Heat-bath dynamics of the paths of a 3-state Markov chain

A doubly infinite sequence of the letters a, b, c is a stationary Markov chain, whose transition matrix is [[2,2,2], [2,1,3], [2,4,0]]/6. At rate 1 each site is redrawn given all the others. Bound the generator's gap Δ in equilibrium.

All bounds are rounded outwards (lower ones down, upper ones up). The percentage width comes from the printed bounds, as does the percentage after “at least”, which is rounded down.

Minus the generator is H = Σhᵢ, with projectors hᵢ = 1 − (conditional average over site i). In each context, with a dot for that site, the odds of a:b:c are
1:1:1 in a·a
2:1:4 in a·b
2:3:0 in a·c
2:1:3 in b·a
4:1:12 in b·b
4:3:0 in b·c
1:2:0 in c·a
1:1:0 in c·b
1:3:0 in c·c
The moves connect all fillings of 2 or more sites, so only constants are invariant.

Path coupling gives Δ ≥ κ if a one-site difference between two copies always heals faster, by κ, than it spreads. The same update rule extends to forbidden configurations, so the copies may pass through those. The difference heals at rate 1, and spreads at the total variation by which it shifts a neighbour's law. When the site beyond is a, b, c, that is:
difference | left | right | worst total
a/b | 5/21, 7/34, 1/6 | 1/6, 16/119, 6/35 | 43/105
a/c | 1/3, 1/2, 1/12 | 1/3, 4/7, 3/20 | 15/14
b/c | 4/7, 12/17, 1/4 | 1/2, 12/17, 9/28 | 24/17
So κ = 1 − 24/17 = −7/17, which fails.

H² is H plus anticommutators, and only nearby ones can be negative. They obey {hᵢ,hⱼ} ≥ −c(hᵢ + hⱼ), with c the largest canonical correlation below 1 between the two sites, given the rest. The leading cases, one for each nonzero value:
context | joint weights | c²
a··a | [[2,2,2], [2,1,3], [2,4,0]] | 4/15
a··b | [[4,2,8], [4,1,12], [4,4,0]] | 0.327
a··c | [[4,6,0], [4,3,0], [4,12,0]] | 67/980
b··a | [[4,4,4], [2,1,3], [6,12,0]] | 106/357
b··b | [[8,4,16], [4,1,12], [12,12,0]] | 0.404
b··c | [[8,12,0], [4,3,0], [12,36,0]] | 47/952
c··a | [[1,1,1], [2,1,3], [0,0,0]] | 1/24
c··b | [[2,1,4], [4,1,12], [0,0,0]] | 3/119
c··c | [[2,3,0], [4,3,0], [0,0,0]] | 6²/(5·7·6·6) = 1/35
So c ≤ 0.636: H² ≥ (1 − 2c)H has coefficient −0.272 and fails.

The transfer matrix on a, b, c is [[2,2,2], [2,1,3], [2,4,0]]/6. From (2x + 1)x(x − 1) = 0 its top eigenvalue is 1, with left vector (9, 10, 8) and right (1, 1, 1). So P(aa) = 1/9, P(ab) = 1/9, P(ac) = 1/9, P(ba) = 10/81, P(bb) = 5/81, P(bc) = 5/27, P(ca) = 8/81, P(cb) = 16/81.

Upper bounds. A test function Σₓe^(ikx)uₓ gives Δ ≤ f/S, its Dirichlet form over its variance, per site. Below, [w] is 1 where the string w occurs and 0 elsewhere. For u = [b] − [c] at k = π, f sums probability × rate × |change|² over one direction of each move that contributes: (b→a)a 10/81 × 1/3 × 1; (c→a)a 8/81 × 1/3 × 1; a(b→a)b 1/54 × 2/7 × 1; a(b→a)c 1/18 × 2/5 × 1; a(c→a)b 2/27 × 2/7 × 1; a(c→b)a 1/27 × 1/3 × 4; a(c→b)b 2/27 × 1/7 × 4; b(b→a)b 5/486 × 4/17 × 1; b(b→a)c 5/162 × 4/7 × 1; b(c→a)b 10/81 × 4/17 × 1; b(c→b)a 5/81 × 1/6 × 4; b(c→b)b 10/81 × 1/17 × 4; c(b→a)b 8/243 × 1/2 × 1; c(b→a)c 8/81 × 1/4 × 1. S is the Fourier sum of the covariances at all distances. The best few distinct bounds from each length of string, with k the best multiple of π/2 or π/3 for each u:
u | mean | covariance at distance 0, 1, … | k | S | f | Δ ≤
[b] | 10/27 | 170/729, −55/729, 55/1458 | π | 130/243 | 0.1704 | 0.319
[c] | 8/27 | 152/729, −64/729, 32/729 | π | 136/243 | 0.1236 | 0.221
[a] − [c] | 1/27 | 458/729, −73/729, 73/1458 | π | 250/243 | 0.503 | 0.489
[b] − [c] | 2/27 | 482/729, −238/729, 119/729 | π | 478/243 | 0.375 | 0.191
[bc] | 5/27 | 110/729, −25/729, 20/729 | π | 80/243 | 0.132 | 0.401
[cb] | 16/81 | 1040/6561, −256/6561, 176/6561 | π | 752/2187 | 0.1312 | 0.382
[bcb] | 10/81 | 710/6561, −100/6561, 170/6561 | π | 490/2187 | 241789/1735020 | 0.622
[cbc] | 8/81 | 584/6561, −64/6561, 152/6561 | π | 424/2187 | 122/1071 | 0.588
Optimizing u on 2, 3, 4, 5, 6 sites (5, 14, 38, 104, 284 parameters, 0.5 s) gives Δ ≤ 0.183, 0.1731, 0.1729, 0.1728, 0.1728 at k = π.

Lower bounds. Let εₘ be the least nonzero level of m consecutive terms with the worst fixed boundary. Terms more than 1 apart commute, so their products are ≥ 0, and ‖h‖ ≤ 1. Squaring the block and adding its translates, as Knabe did, then gives Δ ≥ (mεₘ − 1)/(m − 1). Gosset and Mozgunov's weights j(m + 1 − j) on the terms give (35/32)(ε₅ − 1/7) at m = 5. A semidefinite program also finds a γ for which H² − γH splits into positive m-term pieces and positive distant products, so Δ ≥ γ.
m | largest matrix | εₘ ≥ | that boundary | Knabe | Gosset–Mozgunov | unknowns in the program | γ | seconds
2 | 8 | 0.3647 | b…b | none | none | 17 | fails (≈ −0.087) | 0.02
3 | 22 | 0.3247 | b…a | none | 0.0343 | 178 | 0.135 | 0.08
4 | 60 | 0.2736 | b…b | 0.0314 | 0.0876 | 1470 | 0.1706 | 2
5 | 164 | 0.2458 | a…a | 0.0572 | 0.112 | – | not run | 0.07

So 0.1706 ≤ Δ ≤ 0.1728, a width of 1.3% of the upper bound. The level ε₅ exceeds Δ by at least 42%.